# Anderson's bound from overlapping clusters, with boundary terms: 6 electrons in 5 orbitals of the formamidinium ion

The formamidinium ion (CH₅N₂⁺, SMILES NC=[NH2+], with its heavy atoms numbered from the left). Bond lengths in Å: N1–C, C–N3 1.30. We keep 6 electrons in 5 atom-centred combinations of RHF/cc-pVDZ orbitals, and freeze the other 18. They are 1 = p(N1), 2 = p(C), 3 = sp(C→N3), 4 = sp(N3→C), 5 = p(N3). Only the Coulomb integrals (pp|qq) and the larger exchange integrals (pq|pq) are kept, and the mean field of the others is included in h. Off-diagonal elements of h that are smaller than 40 millihartree are dropped.

H = Σ h_pq E_pq + ½ Σ (pq|rs) (E_pq E_rs − δ_qr E_ps), where E_pq = a†_p↑ a_q↑ + a†_p↓ a_q↓. It is defined by these rounded integrals, in units of 10 millihartree, with h_pq = h_qp and (pq|rs) = (qp|rs) = (rs|pq). Any others are zero.
h11 = −234, h22 = −265, h33 = −295, h44 = −336, h55 = −291, h12 = −15, h25 = −15, h34 = −63
(11|11) = 70, (11|22) = 35, (11|33) = 33, (11|44) = 25, (11|55) = 22, (22|22) = 64, (22|33) = 64, (22|44) = 42, (22|55) = 35, (33|33) = 83, (33|44) = 58, (33|55) = 44, (44|44) = 100, (44|55) = 72, (55|55) = 70
(23|23) = 7, (45|45) = 8

Proved bounds are rounded outwards, and the gaps between them come from the printed numbers. Means, estimates and other approximate numbers below are rounded one at a time, so a list of them can miss its exact total in the last digit, and one that shows as zero may just be small. The bounds and gains that are used to compare choices come from unrounded coefficients, so a proof with rounded ones can differ from them. Choices that are combined are tuned again together, so their gains do not simply add.

The aim is to bound the lowest energy E of 6 electrons from below. If H is a sum of terms H_c on small clusters, and each has the lowest level e_c, then every H_c − e_c is a sum of squares, and E ≥ Σ e_c. Let z1 = E_11 − 1 be the excess of electrons in orbital 1, S1 its spin, T12 = E_12 + E_21 a hop and P12 = (E_12² + E_21²)/2 a pair hop, and so on.

## A trial state

For an upper bound use a Gutzwiller state ψ. Start from the determinant with these molecular orbitals, given as unnormalized combinations of orbitals 1 to 5:
two electrons in each of (20, 6, 0, 0, −1), (0, 0, 17, 20, 0) and (−1, 6, 0, 0, 20)
Expand it in occupations of the original orbitals, and multiply each term by g_p for every doubly occupied p, with g = (0.55, 0.9, 0.9, 0.85, 0.55).
Summing exactly over its determinants gives ⟨z⟩ ≈ (0.65, −0.30, −0.12, 0.12, 0.65) and E ≤ −1199.29.

## Making H short-ranged

Choose a few clusters so that every hop and exchange integral lies in one, preferring those whose couplings are strong and share an orbital: A = {1, 2, 5}, B = {2, 3, 4}, C = {2, 4, 5} and D = {3, 4, 5}. We allow at most four clusters of three orbitals, and stop sooner if an extra one would add little in that respect.
In terms of the z, H has the constant −998.5, the linear terms −84 z1 − 60.5 z2 − 58 z3 − 93 z4 − 87 z5, and the repulsion ½ Σ J_pq z_p z_q, with J_pq = (pp|qq) − ½ (pq|pq) for p ≠ q and J_pp = (pp|pp). An exchange integral also contributes (pq|pq)(P_pq − 2 S_p·S_q). The repulsion reaches beyond the clusters, so split it into a part that fits inside them and a long-ranged part W(z) that is a sum of squares when the charges add up to zero. The more is kept inside, the less is lost with W. Tuned numerically for clusters that share each term equally, and rounded, the part inside is
34.8 z1² + 4.8 z2² − 4.6 z3² + 9.5 z4² + 20.8 z5² + 7.8 z1 z2 + 9.2 z1 z5 + 3 z2 z3 − 7.2 z2 z4 − 4 z2 z5 − 28.4 z3 z4 − 10.2 z3 z5 + 21.1 z4 z5
Exact elimination shows that the rest, W, is nonnegative for charges that add up to zero. So W(z − m) ≥ 0 for m = (0.6, −0.3, −0.1, 0.1, 0.7), which is near ⟨z⟩ and has the same sum as z. Dropping that square leaves W(z) − W(z − m), which has at most a constant and terms that are linear in z. Since Σ z = 1, we can also take a tuned chemical potential μ = −42.8 from every linear term and put it in the constant, which matters because the number of electrons in a cluster is not fixed. Then
H ≥ −1042.328 − 40.96 z1 + 8.77 z2 + 24.71 z3 − 17.67 z4 − 29.07 z5 + 34.8 z1² + 4.8 z2² − 4.6 z3² + 9.5 z4² + 20.8 z5² + 7.8 z1 z2 + 9.2 z1 z5 + 3 z2 z3 − 7.2 z2 z4 − 4 z2 z5 − 28.4 z3 z4 − 10.2 z3 z5 + 21.1 z4 z5 − 15 T12 − 14 S2·S3 + 7 P23 − 15 T25 − 63 T34 − 16 S4·S5 + 8 P45

## Equal shares

Divide each term about equally among the clusters that contain it:
HA = −40.96 z1 + 2.9 z2 − 9.7 z5 + 34.8 z1² + 1.6 z2² + 6.9 z5² + 7.8 z1 z2 − 15 T12 + 9.2 z1 z5 − 2 z2 z5 − 7.5 T25
HB = 2.9 z2 + 12.4 z3 − 5.9 z4 + 1.6 z2² − 2.3 z3² + 3.2 z4² + 3 z2 z3 − 14 S2·S3 + 7 P23 − 3.6 z2 z4 − 14.2 z3 z4 − 31.5 T34
HC = 2.97 z2 − 5.9 z4 − 9.7 z5 + 1.6 z2² + 3.2 z4² + 6.9 z5² − 3.6 z2 z4 − 2 z2 z5 − 7.5 T25 + 10.6 z4 z5 − 8 S4·S5 + 4 P45
HD = 12.31 z3 − 5.87 z4 − 9.67 z5 − 2.3 z3² + 3.1 z4² + 7 z5² − 14.2 z3 z4 − 31.5 T34 − 10.2 z3 z5 + 10.5 z4 z5 − 8 S4·S5 + 4 P45

| cluster | lowest level, rounded down, with its three best numbers of electrons |
| --- | --- |
| A | −23.4 with 2 (singlet); −33.88 with 3 (doublet); −33.93 with 4 (singlet) |
| B | −58.23 with 2 (singlet); −58.26 with 3 (doublet); −55.6 with 4 (singlet) |
| C | −13.61 with 2 (singlet); −13.6 with 3 (doublet); −13.59 with 4 (singlet) |
| D | −48.63 with 2 (singlet); −58.09 with 3 (doublet); −58.71 with 4 (singlet) |

So E ≥ −1042.328 − 33.93 − 58.26 − 13.61 − 58.71 = −1206.838.

## Where the clusters disagree

The bound can be low because we dropped a square, or because the separate ground states of the clusters fail to fit together into one state of all the electrons. To fit, they must at least agree about the orbitals that they share. We compare seven types of operator on those orbitals: charges, squared charges, products of charges, hops, spin couplings, pair hops and hops times charges, by which we mean (z_p + z_q) T_pq. Here are the means in those ground states, for up to three operators of each type, on which they differ most.

| operator | in each cluster | in ψ |
| --- | --- | --- |
| z2 | −0.28 in A, 0.00 in B, −0.79 in C | −0.30 |
| z4 | 0.22 in B, −0.92 in C, −0.03 in D | 0.12 |
| z5 | 0.73 in A, 0.71 in C, 1.00 in D | 0.65 |
| z2² | 0.49 in A, 0.00 in B, 0.80 in C | 0.48 |
| z4² | 0.47 in B, 1.00 in C, 0.44 in D | 0.44 |
| z5² | 0.75 in A, 0.80 in C, 1.00 in D | 0.67 |
| z2 z4 | 0.00 in B, 0.71 in C | −0.03 |
| S2·S4 | −0.04 in B, 0.00 in C | 0.00 |
| P24 | 0.00 in B, −0.03 in C | 0.00 |
| z2 z5 | −0.37 in A, −0.72 in C | −0.39 |
| (z2 + z5) T25 | 0.32 in A, 0.00 in C | 0.27 |
| T34 | 1.93 in B, 1.98 in D | 1.97 |
| P34 | 0.41 in B, 0.44 in D | 0.43 |
| z4 z5 | −0.79 in C, −0.03 in D | 0.08 |
| P45 | −0.35 in C, −0.03 in D | 0.00 |

Adding x times an operator to one cluster and taking it from another leaves the sum unchanged. To first order it raises the bound by x times the difference of the means, so it should be added where its mean is larger. But that holds only until another level of a cluster becomes its lowest, which can be almost at once, as tuning μ tends to leave two levels nearly tied. So the means are only a guide. Even operators that aren't in H can be moved.

Here is the bound when some types of operator may be moved in the best way, with μ and the split of the repulsion tuned again each time (computed, not proved). With exactly equal shares it is about −1206.73, and all the types together would give about −1200.86. To find which of them matter, add them one at a time, best first. Stop at four, or once all the rest would gain less than 1 millihartree or 8% of the remaining gap to the upper bound. Besides rounding, two things can make a proof fall short of these bounds: its tuning favours small coefficients, and leaves W a safety margin.

Alone: charges, −1202.44; squared charges, −1204.01; products of charges, −1205.94; hops, −1205.07; spin couplings, −1204.08; pair hops, −1206.11; hops times charges, −1205.51. Take the charges.

Adding next: squared charges, −1201.48; products of charges, −1201.70; hops, −1202.23; spin couplings, −1202.31; pair hops, −1202.25; hops times charges, −1202.19. Take the squared charges.

Adding next: products of charges, −1201.44; hops, −1201.30; spin couplings, −1201.34; pair hops, −1201.26; hops times charges, −1201.48. Take the pair hops.

Adding next: products of charges, −1201.15; hops, −1201.14; spin couplings, −1201.11; hops times charges, −1201.24. Take the spin couplings.

## A second bound

Tuned again for that choice, and rounded, the part inside is
37.2 z1² + 14 z2² + 6.2 z3² + 22.7 z4² + 4.4 z5² + 19.4 z1 z2 − 6.3 z1 z5 + 7.3 z2 z3 − 3.2 z2 z4 − 13.5 z2 z5 − 4.5 z3 z4 − 21.8 z3 z5 + 10.2 z4 z5
Exact elimination shows that the new W is also nonnegative for charges that add up to zero. With the same m, and μ = −20.6,
H ≥ −1033.016 − 51.71 z1 − 8.19 z2 + 11.69 z3 − 31.29 z4 − 21.93 z5 + 37.2 z1² + 14 z2² + 6.2 z3² + 22.7 z4² + 4.4 z5² + 19.4 z1 z2 − 6.3 z1 z5 + 7.3 z2 z3 − 3.2 z2 z4 − 13.5 z2 z5 − 4.5 z3 z4 − 21.8 z3 z5 + 10.2 z4 z5 − 15 T12 − 14 S2·S3 + 7 P23 − 15 T25 − 63 T34 − 16 S4·S5 + 8 P45

Letting the charges, squared charges, pair hops and spin couplings move, and rounding, gives
HA = −51.71 z1 − 12.1 z2 + 3.1 z5 + 37.2 z1² + 12.7 z2² − 8.7 z5² + 19.4 z1 z2 − 15 T12 − 6.3 z1 z5 − 6.8 z2 z5 − 7.5 T25 + 4.7 S2·S5
HB = 1.6 z2 − 0.8 z3 − 10.4 z4 + 0.7 z2² − 1.8 z3² + 4.5 z4² + 7.3 z2 z3 − 14 S2·S3 + 7 P23 − 1.6 z2 z4 − 0.8 S2·S4 + 0.3 P24 − 2.3 z3 z4 − 31.5 T34 + 10.7 P34
HC = 2.31 z2 − 3.7 z4 − 17.7 z5 + 0.6 z2² + 0.5 z4² + 9.9 z5² − 1.6 z2 z4 + 0.8 S2·S4 − 0.3 P24 − 6.7 z2 z5 − 7.5 T25 − 4.7 S2·S5 + 5.1 z4 z5 − 3.2 S4·S5 + 1.2 P45
HD = 12.49 z3 − 17.19 z4 − 7.33 z5 + 8 z3² + 17.7 z4² + 3.2 z5² − 2.2 z3 z4 − 31.5 T34 − 10.7 P34 − 21.8 z3 z5 + 5.1 z4 z5 − 12.8 S4·S5 + 6.8 P45

| cluster | lowest level, rounded down, with its three best numbers of electrons |
| --- | --- |
| A | −40.68 with 2 (singlet); −40.56 with 4 (singlet); −36.76 with 5 (doublet) |
| B | −56.72 with 2 (singlet); −56.72 with 3 (doublet); −56.78 with 4 (singlet) |
| C | −11.76 with 2 (singlet); −11.7 with 3 (doublet); −11.71 with 4 (singlet) |
| D | −59.24 with 2 (singlet); −59.29 with 3 (doublet); −59.24 with 4 (singlet) |

So E ≥ −1033.016 − 40.68 − 56.78 − 11.76 − 59.29 = −1201.526.

The lower bound is at most 2.24 below the upper bound. Evaluating each nonnegative part in ψ shows where that slack lies.

| part | slack |
| --- | --- |
| the dropped square W(z − m) | 0.11 |
| cluster A, above its lowest level | 0.16 |
| cluster B, above its lowest level | 0.58 |
| cluster C, above its lowest level | 0.38 |
| cluster D, above its lowest level | 1.00 |
| rounding of the total and of the rows above | 0.01 |

## Result

So, rounding outwards, −1201.53 ≤ E ≤ −1199.29 is proved for this Hamiltonian. The window is 2.24 wide (about 22 millihartree). Diagonalizing in floating point gives E ≈ −1200.62, which isn't part of the proof.

# The same method for 6 electrons in 5 orbitals of the formamidinium ion with its C–N3 bond stretched to 1.55 Å

The formamidinium ion (CH₅N₂⁺, SMILES NC=[NH2+], with its heavy atoms numbered from the left), with its C–N3 bond stretched from 1.30 to 1.55 Å. Bond lengths in Å: N1–C 1.30. We keep 6 electrons in 5 atom-centred combinations of RHF/cc-pVDZ orbitals, and freeze the other 18. They are 1 = p(N1), 2 = p(C), 3 = sp(C→N3), 4 = sp(N3→C), 5 = p(N3). Only the Coulomb integrals (pp|qq) and the larger exchange integrals (pq|pq) are kept, and the mean field of the others is included in h. Off-diagonal elements of h that are smaller than 40 millihartree are dropped.

H = Σ h_pq E_pq + ½ Σ (pq|rs) (E_pq E_rs − δ_qr E_ps), where E_pq = a†_p↑ a_q↑ + a†_p↓ a_q↓. It is defined by these rounded integrals, in units of 10 millihartree, with h_pq = h_qp and (pq|rs) = (qp|rs) = (rs|pq). Any others are zero.
h11 = −228, h22 = −250, h33 = −281, h44 = −311, h55 = −274, h12 = −15, h25 = −10, h34 = −39
(11|11) = 70, (11|22) = 35, (11|33) = 33, (11|44) = 23, (11|55) = 20, (22|22) = 63, (22|33) = 61, (22|44) = 37, (22|55) = 31, (33|33) = 79, (33|44) = 50, (33|55) = 38, (44|44) = 90, (44|55) = 67, (55|55) = 67
(23|23) = 6, (45|45) = 6

The aim is to bound the lowest energy E of 6 electrons from below.

## A trial state

For an upper bound use a Gutzwiller state ψ. Start from the determinant with these molecular orbitals, given as unnormalized combinations of orbitals 1 to 5:
two electrons in each of (20, 7, 0, 0, −1), (0, 0, 19, 20, 0) and (−1, 4, 0, 0, 20)
Expand it in occupations of the original orbitals, and multiply each term by g_p for every doubly occupied p, with g = (0.55, 0.85, 0.8, 0.8, 0.55).
Summing exactly over its determinants gives ⟨z⟩ ≈ (0.55, −0.37, −0.04, 0.04, 0.82) and E ≤ −1102.50.

## Making H short-ranged

Choose a few clusters so that every hop and exchange integral lies in one, preferring those whose couplings are strong and share an orbital: A = {1, 2, 3}, B = {1, 2, 5}, C = {2, 3, 4} and D = {3, 4, 5}. We allow at most four clusters of three orbitals, and stop sooner if an extra one would add little in that respect.
In terms of the z, H has the constant −955, the linear terms −82 z1 − 57.5 z2 − 62.5 z3 − 92 z4 − 87.5 z5, and the repulsion ½ Σ J_pq z_p z_q, with J_pq = (pp|qq) − ½ (pq|pq) for p ≠ q and J_pp = (pp|pp). An exchange integral also contributes (pq|pq)(P_pq − 2 S_p·S_q). The repulsion reaches beyond the clusters, so split it into a part that fits inside them and a long-ranged part W(z) that is a sum of squares when the charges add up to zero. Tuned numerically for clusters that share each term equally, and rounded, the part inside is
27.9 z1² + 9 z2² + 6.4 z3² + 10.8 z4² + 7.5 z5² + 5.8 z1 z2 + 11.8 z1 z3 − 12.9 z1 z5 + 17.1 z2 z3 − 5.7 z2 z4 − 17.4 z2 z5 − 17.2 z3 z4 − 5.5 z3 z5 + 18.7 z4 z5
Exact elimination shows that the rest, W, is nonnegative for charges that add up to zero. So W(z − m) ≥ 0 for m = (0.6, −0.4, 0, 0, 0.8), which is near ⟨z⟩ and has the same sum as z. Dropping that square leaves W(z) − W(z − m), which has at most a constant and terms that are linear in z. Since Σ z = 1, we can also take a tuned chemical potential μ = −33 from every linear term and put it in the constant, which matters because the number of electrons in a cluster is not fixed. Then
H ≥ −1004.092 − 25.84 z1 + 13.74 z2 + 1.66 z3 − 26.04 z4 − 12.52 z5 + 27.9 z1² + 9 z2² + 6.4 z3² + 10.8 z4² + 7.5 z5² + 5.8 z1 z2 + 11.8 z1 z3 − 12.9 z1 z5 + 17.1 z2 z3 − 5.7 z2 z4 − 17.4 z2 z5 − 17.2 z3 z4 − 5.5 z3 z5 + 18.7 z4 z5 − 15 T12 − 12 S2·S3 + 6 P23 − 10 T25 − 39 T34 − 12 S4·S5 + 6 P45

## Equal shares

Divide each term about equally among the clusters that contain it:
HA = −12.9 z1 + 4.6 z2 + 0.6 z3 + 13.9 z1² + 3 z2² + 2.1 z3² + 2.9 z1 z2 − 7.5 T12 + 11.8 z1 z3 + 8.6 z2 z3 − 6 S2·S3 + 3 P23
HB = −12.94 z1 + 4.6 z2 − 6.3 z5 + 14 z1² + 3 z2² + 3.8 z5² + 2.9 z1 z2 − 7.5 T12 − 12.9 z1 z5 − 17.4 z2 z5 − 10 T25
HC = 4.54 z2 + 0.6 z3 − 13 z4 + 3 z2² + 2.1 z3² + 5.4 z4² + 8.5 z2 z3 − 6 S2·S3 + 3 P23 − 5.7 z2 z4 − 8.6 z3 z4 − 19.5 T34
HD = 0.46 z3 − 13.04 z4 − 6.22 z5 + 2.2 z3² + 5.4 z4² + 3.7 z5² − 8.6 z3 z4 − 19.5 T34 − 5.5 z3 z5 + 18.7 z4 z5 − 12 S4·S5 + 6 P45

| cluster | lowest level, rounded down, with its three best numbers of electrons |
| --- | --- |
| A | −13.82 with 2 (singlet); −13.85 with 3 (doublet); −10.75 with 4 (singlet) |
| B | −22.71 with 4 (singlet); −22.68 with 5 (doublet); −21.24 with 6 (singlet) |
| C | −33.36 with 2 (singlet); −33.42 with 3 (doublet); −30.9 with 4 (singlet) |
| D | −33.9 with 2 (singlet); −33.63 with 3 (doublet); −35.79 with 4 (singlet) |

So E ≥ −1004.092 − 13.85 − 22.71 − 33.42 − 35.79 = −1109.862.

## Where the clusters disagree

The bound can be low because we dropped a square, or because the separate ground states of the clusters fail to fit together into one state of all the electrons. Here are the means in those ground states, for up to three operators of each type, on which they differ most.

| operator | in each cluster | in ψ |
| --- | --- | --- |
| z2 | 0.14 in A, −0.25 in B, 0.00 in C | −0.37 |
| z3 | −0.78 in A, −0.22 in C, 0.22 in D | −0.04 |
| z4 | 0.22 in C, −0.16 in D | 0.04 |
| z2² | 0.34 in A, 0.47 in B, 0.00 in C | 0.49 |
| z3² | 1.00 in A, 0.44 in C, 0.45 in D | 0.39 |
| z5² | 0.65 in B, 1.00 in D | 0.82 |
| z1 z2 | 0.00 in A, −0.36 in B | −0.45 |
| T12 | 0.84 in A, 1.36 in B | 1.51 |
| S1·S2 | 0.00 in A, −0.21 in B | −0.28 |
| P12 | 0.00 in A, 0.14 in B | 0.17 |
| (z1 + z2) T12 | 0.74 in A, 0.30 in B | 0.15 |
| z2 z3 | −0.34 in A, 0.00 in C | 0.01 |
| S2·S3 | 0.00 in A, 0.03 in C | 0.00 |
| P23 | −0.31 in A, 0.00 in C | 0.00 |
| z3 z4 | −0.44 in C, −0.39 in D | −0.39 |
| T34 | 1.91 in C, 1.87 in D | 1.95 |

Here is the bound when some types of operator may be moved in the best way, with μ and the split of the repulsion tuned again each time (computed, not proved). With exactly equal shares it is about −1109.70, and all the types together would give about −1104.55.

Alone: charges, −1105.45; squared charges, −1107.51; products of charges, −1109.42; hops, −1109.49; spin couplings, −1109.51; pair hops, −1109.59; hops times charges, −1109.37. Take the charges.

Adding next: squared charges, −1105.21; products of charges, −1105.41; hops, −1105.38; spin couplings, −1105.36; pair hops, −1105.31; hops times charges, −1105.44. Take the squared charges.

Adding next: products of charges, −1105.21; hops, −1104.86; spin couplings, −1105.10; pair hops, −1104.84; hops times charges, −1105.21. Take the pair hops.

Adding next: products of charges, −1104.80; hops, −1104.80; spin couplings, −1104.71; hops times charges, −1104.84. Take the spin couplings.

## A second bound

Tuned again for that choice, and rounded, the part inside is
28.1 z1² + 3.4 z2² + 11.4 z3² + 28.9 z4² + 12.1 z5² − 2 z1 z3 − 8.3 z1 z5 + 1.8 z2 z3 − 7.2 z2 z4 − 18.5 z2 z5 + 5.8 z3 z4 − 11.5 z3 z5 + 26.5 z4 z5
Exact elimination shows that the new W is also nonnegative for charges that add up to zero. With the same m, and μ = −27.1,
H ≥ −992.12 − 37.98 z1 + 7.72 z2 + 2.72 z3 − 38.78 z4 − 28.98 z5 + 28.1 z1² + 3.4 z2² + 11.4 z3² + 28.9 z4² + 12.1 z5² − 2 z1 z3 − 8.3 z1 z5 + 1.8 z2 z3 − 7.2 z2 z4 − 18.5 z2 z5 + 5.8 z3 z4 − 11.5 z3 z5 + 26.5 z4 z5 − 15 T12 − 12 S2·S3 + 6 P23 − 10 T25 − 39 T34 − 12 S4·S5 + 6 P45

Letting the charges, squared charges, pair hops and spin couplings move, and rounding, gives
HA = −22.2 z1 − 2.8 z2 + 1.5 z3 + 12.5 z1² + 2.6 z2² + 0.1 z3² − 7.5 T12 − 2 z1 z3 + 0.9 z2 z3 − 0.8 S2·S3 + 0.6 P23
HB = −15.78 z1 + 9.1 z2 − 14.5 z5 + 15.6 z1² − 0.1 z2² + 4.4 z5² − 7.5 T12 − 8.3 z1 z5 − 18.5 z2 z5 − 10 T25
HC = 1.42 z2 − 9.5 z3 − 14.5 z4 + 0.9 z2² − 0.2 z3² + 7.3 z4² + 0.9 z2 z3 − 11.2 S2·S3 + 5.4 P23 − 7.2 z2 z4 + 2.9 z3 z4 − 19.5 T34 + 11.6 P34
HD = 10.72 z3 − 24.28 z4 − 14.48 z5 + 11.5 z3² + 21.6 z4² + 7.7 z5² + 2.9 z3 z4 − 19.5 T34 − 11.6 P34 − 11.5 z3 z5 + 26.5 z4 z5 − 12 S4·S5 + 6 P45

| cluster | lowest level, rounded down, with its three best numbers of electrons |
| --- | --- |
| A | −14 with 2 (singlet); −14 with 3 (doublet); −14.03 with 4 (singlet) |
| B | −28.26 with 4 (singlet); −28 with 5 (doublet); −28.08 with 6 (singlet) |
| C | −32.67 with 2 (singlet); −32.66 with 3 (doublet); −32.76 with 4 (singlet) |
| D | −37.78 with 2 (singlet); −37.76 with 3 (doublet); −37.74 with 4 (singlet) |

So E ≥ −992.12 − 14.03 − 28.26 − 32.76 − 37.78 = −1104.95.

The lower bound is at most 2.45 below the upper bound.

| part | slack |
| --- | --- |
| the dropped square W(z − m) | 0.00 |
| cluster A, above its lowest level | 0.14 |
| cluster B, above its lowest level | 0.17 |
| cluster C, above its lowest level | 0.74 |
| cluster D, above its lowest level | 1.40 |

## Result

So −1104.95 ≤ E ≤ −1102.50 is proved for this Hamiltonian. The window is 2.45 wide (about 25 millihartree). Diagonalizing in floating point gives E ≈ −1103.82, which isn't part of the proof.

# The same method for 6 electrons in 5 orbitals of the formamidinium ion with its C–N3 bond stretched to 2.75 Å

The formamidinium ion (CH₅N₂⁺, SMILES NC=[NH2+], with its heavy atoms numbered from the left), with its C–N3 bond stretched from 1.30 to 2.75 Å. Bond lengths in Å: N1–C 1.30. We keep 6 electrons in 5 atom-centred combinations of RHF/cc-pVDZ orbitals, and freeze the other 18. They are 1 = pz(N1), 2 = pz(C), 3 = sp(C→N3), 4 = p(N3→C), 5 = pz(N3). Only the Coulomb integrals (pp|qq) and the larger exchange integrals (pq|pq) are kept, and the mean field of the others is included in h. Off-diagonal elements of h that are smaller than 40 millihartree are dropped.

H = Σ h_pq E_pq + ½ Σ (pq|rs) (E_pq E_rs − δ_qr E_ps), where E_pq = a†_p↑ a_q↑ + a†_p↓ a_q↓. It is defined by these rounded integrals, in units of 10 millihartree, with h_pq = h_qp and (pq|rs) = (qp|rs) = (rs|pq). Any others are zero.
h11 = −208, h22 = −213, h33 = −233, h44 = −242, h55 = −228, h12 = −15, h34 = −12
(11|11) = 71, (11|22) = 35, (11|33) = 30, (11|44) = 17, (11|55) = 14, (22|22) = 62, (22|33) = 54, (22|44) = 22, (22|55) = 18, (33|33) = 65, (33|44) = 28, (33|55) = 23, (44|44) = 68, (44|55) = 60, (55|55) = 67
(23|23) = 6, (45|45) = 4

The aim is to bound the lowest energy E of 6 electrons from below.

## A trial state

For an upper bound use a Gutzwiller state ψ. Start from the determinant with these molecular orbitals, given as unnormalized combinations of orbitals 1 to 5:
two electrons in each of (20, 11, 0, 0, 0), (0, 0, 5, 3, 0) and (0, 0, 0, 0, 1)
Expand it in occupations of the original orbitals, and multiply each term by g_p for every doubly occupied p, with g = (0.65, 0.65, 0.5, 0.5, 1).
Summing exactly over its determinants gives ⟨z⟩ ≈ (0.36, −0.36, 0.22, −0.22, 1.00) and E ≤ −911.79.

## Making H short-ranged

Choose a few clusters so that every hop and exchange integral lies in one, preferring those whose couplings are strong and share an orbital: A = {1, 2, 3}, B = {2, 3, 4} and C = {3, 4, 5}. We allow at most four clusters of three orbitals, and stop sooner if an extra one would add little in that respect.
In terms of the z, H has the constant −828, the linear terms −76.5 z1 − 56 z2 − 68.5 z3 − 83 z4 − 81.5 z5, and the repulsion ½ Σ J_pq z_p z_q, with J_pq = (pp|qq) − ½ (pq|pq) for p ≠ q and J_pp = (pp|pp). An exchange integral also contributes (pq|pq)(P_pq − 2 S_p·S_q). The repulsion reaches beyond the clusters, so split it into a part that fits inside them and a long-ranged part W(z) that is a sum of squares when the charges add up to zero. Tuned numerically for clusters that share each term equally, and rounded, the part inside is
13.2 z1² + 7.9 z2² + 20.7 z3² + 3.8 z4² + 15.7 z5² − 9.5 z1 z2 + 5 z1 z3 + 21.8 z2 z3 − 1.4 z2 z4 − 4 z3 z4 + 0.9 z3 z5 + 11.8 z4 z5
Exact elimination shows that the rest, W, is nonnegative for charges that add up to zero. So W(z − m) ≥ 0 for m = (0.4, −0.4, 0.2, −0.2, 1), which is near ⟨z⟩ and has the same sum as z. Dropping that square leaves W(z) − W(z − m), which has at most a constant and terms that are linear in z. Since Σ z = 1, we can also take a tuned chemical potential μ = −38.4 from every linear term and put it in the constant, which matters because the number of electrons in a cluster is not fixed. Then
H ≥ −878.5 − 22.46 z1 + 0.88 z2 − 11.36 z3 − 6.64 z4 − 13.92 z5 + 13.2 z1² + 7.9 z2² + 20.7 z3² + 3.8 z4² + 15.7 z5² − 9.5 z1 z2 + 5 z1 z3 + 21.8 z2 z3 − 1.4 z2 z4 − 4 z3 z4 + 0.9 z3 z5 + 11.8 z4 z5 − 15 T12 − 12 S2·S3 + 6 P23 − 12 T34 − 8 S4·S5 + 4 P45

## Equal shares

Divide each term about equally among the clusters that contain it:
HA = −22.46 z1 + 0.4 z2 − 3.8 z3 + 13.2 z1² + 4 z2² + 6.9 z3² − 9.5 z1 z2 − 15 T12 + 5 z1 z3 + 10.9 z2 z3 − 6 S2·S3 + 3 P23
HB = 0.48 z2 − 3.8 z3 − 3.3 z4 + 3.9 z2² + 6.9 z3² + 1.9 z4² + 10.9 z2 z3 − 6 S2·S3 + 3 P23 − 1.4 z2 z4 − 2 z3 z4 − 6 T34
HC = −3.76 z3 − 3.34 z4 − 13.92 z5 + 6.9 z3² + 1.9 z4² + 15.7 z5² − 2 z3 z4 − 6 T34 + 0.9 z3 z5 + 11.8 z4 z5 − 8 S4·S5 + 4 P45

| cluster | lowest level, rounded down, with its three best numbers of electrons |
| --- | --- |
| A | −23.14 with 3 (doublet); −23.16 with 4 (singlet); −14.36 with 5 (doublet) |
| B | −7.4 with 2 (singlet); −8.3 with 3 (doublet); −8.25 with 4 (singlet) |
| C | −8.45 with 3 (doublet); −8.42 with 4 (singlet); −0.3 with 5 (doublet) |

So E ≥ −878.5 − 23.16 − 8.3 − 8.45 = −918.41.

## Where the clusters disagree

The bound can be low because we dropped a square, or because the separate ground states of the clusters fail to fit together into one state of all the electrons. Here are the means in those ground states, for up to three operators of each type, on which they differ most.

| operator | in each cluster | in ψ |
| --- | --- | --- |
| z2 | −0.08 in A, −0.87 in B | −0.36 |
| z3 | 0.50 in A, 0.68 in B, 0.01 in C | 0.22 |
| z4 | 0.19 in B, −0.01 in C | −0.22 |
| z2² | 0.63 in A, 1.00 in B | 0.43 |
| z3² | 1.00 in A, 0.80 in B, 0.27 in C | 0.28 |
| z4² | 0.20 in B, 0.27 in C | 0.28 |
| z2 z3 | −0.58 in A, −0.80 in B | −0.08 |
| P23 | −0.59 in A, −0.42 in B | 0.00 |
| z3 z4 | 0.00 in B, −0.27 in C | −0.28 |
| T34 | 0.80 in B, 1.70 in C | 1.63 |
| S3·S4 | 0.00 in B, −0.50 in C | −0.54 |
| P34 | 0.00 in B, 0.27 in C | 0.18 |
| (z3 + z4) T34 | 0.72 in B, 0.00 in C | 0.00 |

Here is the bound when some types of operator may be moved in the best way, with μ and the split of the repulsion tuned again each time (computed, not proved). With exactly equal shares it is about −918.25, and all the types together would give about −912.65.

Alone: charges, −916.36; squared charges, −916.58; products of charges, −917.61; hops, −918.10; spin couplings, −918.14; pair hops, −918.17; hops times charges, −917.86. Take the charges.

Adding next: squared charges, −912.84; products of charges, −915.22; hops, −916.28; spin couplings, −916.18; pair hops, −916.34; hops times charges, −916.36. Take the squared charges.

Adding next: products of charges, −912.79; hops, −912.84; spin couplings, −912.69; pair hops, −912.82; hops times charges, −912.81. Take the spin couplings.

## A second bound

Tuned again for that choice, and rounded, the part inside is
22.2 z1² + 13.7 z2² + 11.8 z3² + 30.3 z4² + 32.8 z5² + 4.4 z1 z2 − 4 z1 z3 + 13 z2 z3 + z2 z4 + 3.6 z3 z4 + 1.6 z3 z5 + 53.6 z4 z5
Exact elimination shows that the new W is also nonnegative for charges that add up to zero. With the same m, and μ = −31.1,
H ≥ −861.6 − 29.6 z1 − 5.1 z2 − 14.2 z3 − 45.7 z4 − 47.2 z5 + 22.2 z1² + 13.7 z2² + 11.8 z3² + 30.3 z4² + 32.8 z5² + 4.4 z1 z2 − 4 z1 z3 + 13 z2 z3 + z2 z4 + 3.6 z3 z4 + 1.6 z3 z5 + 53.6 z4 z5 − 15 T12 − 12 S2·S3 + 6 P23 − 12 T34 − 8 S4·S5 + 4 P45

Letting the charges, squared charges and spin couplings move, and rounding, gives
HA = −29.6 z1 − 4.1 z2 + 3.4 z3 + 22.2 z1² + 13.3 z2² + 0.6 z3² + 4.4 z1 z2 − 15 T12 − 4 z1 z3 + 6.5 z2 z3 − 7.2 S2·S3 + 3 P23
HB = −z2 − 15.2 z3 − 5.1 z4 + 0.4 z2² + 11.3 z3² + 2.8 z4² + 6.5 z2 z3 − 4.8 S2·S3 + 3 P23 + z2 z4 + 1.8 z3 z4 − 6 T34 + 7.3 S3·S4
HC = −2.4 z3 − 40.6 z4 − 47.2 z5 − 0.1 z3² + 27.5 z4² + 32.8 z5² + 1.8 z3 z4 − 6 T34 − 7.3 S3·S4 + 1.6 z3 z5 + 53.6 z4 z5 − 8 S4·S5 + 4 P45

| cluster | lowest level, rounded down, with its three best numbers of electrons |
| --- | --- |
| A | −22.31 with 2 (singlet); −22.25 with 3 (doublet); −22.27 with 4 (singlet) |
| B | −12.64 with 2 (singlet); −12.65 with 3 (doublet); −12.64 with 4 (singlet) |
| C | −16.19 with 3 (doublet); −16.23 with 4 (triplet); −16.16 with 5 (doublet) |

So E ≥ −861.6 − 22.31 − 12.65 − 16.23 = −912.79.

The lower bound is at most 1.00 below the upper bound.

| part | slack |
| --- | --- |
| the dropped square W(z − m) | 0.00 |
| cluster A, above its lowest level | 0.46 |
| cluster B, above its lowest level | 0.32 |
| cluster C, above its lowest level | 0.21 |
| rounding of the total and of the rows above | 0.01 |

## Result

So −912.79 ≤ E ≤ −911.79 is proved for this Hamiltonian. The window is 1.00 wide (about 10 millihartree). Diagonalizing in floating point gives E ≈ −912.54, which isn't part of the proof.